Two-dimensional He⁺, 0.75 bohr off the centre of a cavity of radius 1: a lower bound from the local energy, built term by term

An electron moves in the xz plane at distance a from a nucleus A of charge 2, fixed on the z axis at z = −0.375. Its distance from the point B on that axis at z = 0.375 is b, and a hard wall confines it to b ≤ 1. E is the ground-state energy. In atomic units
  H = −∇²/2 + V, with V = −2/a.
A large variational calculation gives E ≈ −4.1897 (computed). The task is to prove a lower bound without a basis set.

The configurations are |a − b| ≤ 0.75 ≤ a + b with b ≤ 1. Let c = (a² + b² − 0.5625)/(2ab), the cosine of the angle between the directions to A and B. The lowest state is unique and has no nodes, so it is a function of a and b. With Δ = ∇²,
  |∇a|² = 1, |∇b|² = 1, ∇a·∇b = c, Δa = 1/a, Δb = 1/b.

The local energy of φ = exp(−S) is
  W = Hφ/φ = V + ΔS/2 − |∇S|²/2.
For any state ψ of this form, integration by parts gives ⟨ψ|H − W|ψ⟩ = ∫|∇ψ − ψ∇φ/φ|²/2 ≥ 0, so E ≥ inf W (Barta's inequality). Here S must be finite inside the region. It may have cusps, but no kink across a line, which would add a delta function to W. W is concave in the coefficients of S, so optimizing them is a convex problem with one constraint for each configuration, and only a few constraints are active. Adding a multiple of f to S changes W at the rate Δf/2 − ∇S·∇f. It can raise the best bound by at most its coefficient times the sum of these rates, weighted by the active constraints' Lagrange multipliers. Limits are for ε → 0⁺. Where W diverges, the constraint is that its leading coefficient is not negative, and the rates are those of that coefficient. The rates use the printed coefficients. Multipliers and optimized values are only computed. The multipliers add up to 1, apart from those where W diverges, and negligible ones are left out. “Proved” means that W ≥ the bound, with its denominators cleared, was verified rigorously for all configurations by Bernstein subdivision. Proved bounds are rounded down, and the gaps and their percentages come from the bounds and E as printed.

Start with S = αa + β ln(1 − b²), for which
  W = (α − 4)/(2a) − α²/2 − 2β/(1 − b²) + 2αβbc/(1 − b²) − 2(β² + β)b²/(1 − b²)².
With β = 0 and α = 4, E ≥ −8 is proved, which leaves a gap of 3.8 to the computed E.
W is then constant, so every configuration is active.

Each new term comes from a scan of simple ones, with constants sized from the variational wave function. Every candidate in turn is added, with all the coefficients roughly optimized, and one is picked by how much of the gap it closes, with a penalty for a long Δf. The other candidates shown are sampled afterwards, favouring those that gain, but leaving out any that beat it or nearly tie. Pairs of the candidates shown are tried too, though some may be skipped. A pair is kept only if it looks clearly better than those tried that include the term picked and have no tiny coefficient. The search also tries dropping a term that it added earlier, or changing any constant in it. These tries are reported only when they are adopted.

Round 1. About 40 candidates are tried for a term γf, including these:
  f = b²/(1 + a)², Δf = 4/(1 + a)² − 2b²/(a(1 + a)³) − 8bc/(1 + a)³ + 6b²/(1 + a)⁴.
  f = a², Δf = 4.
  f = a³b², Δf = 4a³ + 9ab² + 12a²bc.
  f = a(a² − b²), Δf = 5a − b²/a − 4bc.
  f = a²/(1 + a), Δf = 4/(1 + a) − 5a/(1 + a)² + 2a²/(1 + a)³.
  f = b²/(1 + a), Δf = 4/(1 + a) − b²/(a(1 + a)²) − 4bc/(1 + a)² + 2b²/(1 + a)³.
With all the coefficients optimized again:
  f | best γ | bound
  b²/(1 + a)² | −0.77 | −7.0
  a² | no gain (meaning under about 1% of what is left to gain)
  a³b² | no gain
  a(a² − b²) | −1.1 | −7.4
  a²/(1 + a) | no gain
  b²/(1 + a) | −0.92 | −7.3
Keep b²/(1 + a)², so that S = αa + β ln(1 − b²) + γb²/(1 + a)².
With γ = −0.8, β = −0.6 and α = 3.1, E ≥ −7.1 is proved, which leaves a gap of 2.9.
At the optimum, the active constraints are:
  (1) a = 1.56, b = 0.81 (on the axis, on the side of B): multiplier 0.62
  (2) a = 0.0525, b = 0.6975 (between A and B): multiplier 0.38
  (3) a = ε, b = 0.75 + ε (at A): εW → α/2 − 9γ/16 − 2, multiplier 1.8
Constraint (1) lies on a = 0.75 + b, where
  W = −2β/(1 − b²) − 2βb²/(1 − b²)² + 2(α − 4)/(3 + 4b) − 4γb²/((3 + 4b)(1.75 + b)³) + 2γ/(1.75 + b)² − 4γb/(1.75 + b)³ + 3γb²/(1.75 + b)⁴ − (α − 2βb/(1 − b²) + 2γb/(1.75 + b)² − 2γb²/(1.75 + b)³)²/2.

Round 2. About 40 candidates are tried for a term δf, including these:
  f = ln(1 + a), Δf = 1/(a(1 + a)) − 1/(1 + a)².
  f = a/(3 − b²), Δf = 1/(a(3 − b²)) + 4a/(3 − b²)² + 4bc/(3 − b²)² + 8ab²/(3 − b²)³.
  f = a/(1.5 − b²), Δf = 1/(a(1.5 − b²)) + 4a/(1.5 − b²)² + 4bc/(1.5 − b²)² + 8ab²/(1.5 − b²)³.
  f = ln(1.5 − b²), Δf = −24/(2b² − 3)².
  f = (a² − b²)², Δf = 9/2.
  f = ab², Δf = 4a + b²/a + 4bc.
With all the coefficients optimized again:
  f | rates at (1), (2), (3) | weighted sum | best δ | bound
  ln(1 + a) | −2.2, 5.6, 0.5 | 1.7 | 0.30 | −6.68
  a/(3 − b²) | −3.8, 2.4, 0.21 | −1.1 | −0.84 | −6.56
  a/(1.5 − b²) | −14, 5.4, 0.53 | −5.7 | −0.12 | −6.63
  ln(1.5 − b²) | 6.9, −7.2, 0 | 1.5 | 0.82 | −6.24
  (a² − b²)² | −29, 6.8, 0 | −15 | −0.26 | −6.04
  ab² | −13, 2.0, 0.28 | −6.8 | −0.12 | −6.54
Keep (a² − b²)², so that S = αa + β ln(1 − b²) + γb²/(1 + a)² + δ(a² − b²)².
With δ = −0.26, γ = −0.8, β = −0.78 and α = 3.1, E ≥ −6.1 is proved, which leaves a gap of 1.9.
At the optimum, the active constraints are:
  (1) a = 0.12, b = 0.63 (between A and B): multiplier 0.49
  (2) a = 0.062, b = 0.812 (on the axis, on the side of A): multiplier 0.29
  (3) a = 1.11, b = 0.83 (on the side of B): multiplier 0.22
Constraint (2) lies on a = b − 0.75, where
  W = δ(4b − 3)²/4 − 2δb(4b − 3) + 4δb² − 2β/(1 − b²) − 2βb²/(1 − b²)² + 2γ/(0.25 + b)² − 4γb/(0.25 + b)³ − 4γb²/((0.25 + b)³(4b − 3)) + 3γb²/(0.25 + b)⁴ + 2(α − 4)/(4b − 3) − (α − 3δ(4b − 3)(8b − 3)/16 + 3δb(8b − 3)/4 − 2βb/(1 − b²) + 2γb/(0.25 + b)² − 2γb²/(0.25 + b)³)²/2.

Round 3. About 40 candidates are tried for a term ηf, including these:
  f = b³, Δf = 9b.
  f = ln(1.2 + a² − b²), Δf = −225/(4(6 + 5a² − 5b²)²).
  f = a³b².
  f = ln(1.5 − b²).
  f = ln(1 + a).
  f = a(a² − b²).
With all the coefficients optimized again:
  f | rates at (1), (2), (3) | weighted sum | best η | bound
  b³ | 6.4, −8.3, −9.2 | −1.3 | −0.52 | −5.67
  ln(1.2 + a² − b²) | −7.23, 12.8, −1.79 | −0.22 | no gain
  a³b² | 0.12, 0.15, −18 | −3.9 | −0.56 | −5.51
  ln(1.5 − b²) | −5.9, 7.4, 8.2 | 1.1 | 0.51 | −5.73
  ln(1 + a) | 0.621, 1.47, −2.64 | 0.15 | 0.47 | −6.01
  a(a² − b²) | 0.52, −2.3, −4.7 | −1.4 | −0.37 | −5.87
Keep a³b², so that S = αa + β ln(1 − b²) + γb²/(1 + a)² + δ(a² − b²)² + ηa³b².
With η = −0.56, δ = −0.6, γ = −0.71, β = −0.947 and α = 3.21, E ≥ −5.54 is proved, which leaves a gap of 1.4.

So far, S = 3.21a − 0.947 ln(1 − b²) − 0.71b²/(1 + a)² − 0.6(a² − b²)² − 0.56a³b²
gives E ≥ −5.54. The gap is 35% of the first one. Optimized, all the terms give −5.51, and leaving out one that was added earlier would give:
  without b²/(1 + a)²: −7.7
  without (a² − b²)²: −6.5

The search went further. Those steps are left out, as each gained little or was not proved, but they did lead to a better bound. The best one proved is E ≥ −5.34, which leaves a gap of 1.2, and comes from
  S = 3.1a − 0.79 ln(1 − b²) − 0.53b²/(1 + a)² − 0.47(a² − b²)² − 0.68a³b² + 0.2a/(1.2 − b²).